Sobolev's inequality for an ellipsoidal well

A particle in three dimensions has H = −∇² − λv (ħ²/2m = 1), with v = 1/(s(s + 1)³) and s² = 2x² + 3y² + 2yz + 2z². Enclose the coupling λ* above which it binds.

Bounds are rounded outwards (lower ones down, upper ones up). Their gap and ratio come from the rounded numbers as printed.

Sobolev's inequality ∫|∇ψ|² ≥ 3(π/2)^(4/3)‖ψ‖₆² and Hölder's exclude binding while λ(∫v^(3/2))^(2/3) ≤ 3(π/2)^(4/3). The form s² has the matrix [[2, 0, 0], [0, 3, 1], [0, 1, 2]], with determinant 10 and trace 7. As ∫s²v^(3/2) ds = 16/105, ∫v^(3/2) = 4π·(16/105)/√10 = 32√10·π/525, and λ* ≥ 3(55125π²/32768)^(1/3) > 7.65.

For a trial function f(s), cut off far out, |∇s|² averages to a third of the trace. Here f = 1/(s + 1) has ∫s²f′² ds = 1/3 and ∫s²vf² ds = 1/12, so λ* ≤ (7/3)·(1/3)/(1/12) = 28/3 < 9.34.

So 7.65 ≤ λ* ≤ 9.34, a gap of 18% of the upper bound. The bounds' ratio is 1.22, of which a factor 1.08 is the arithmetic over the geometric mean of the matrix's eigenvalues.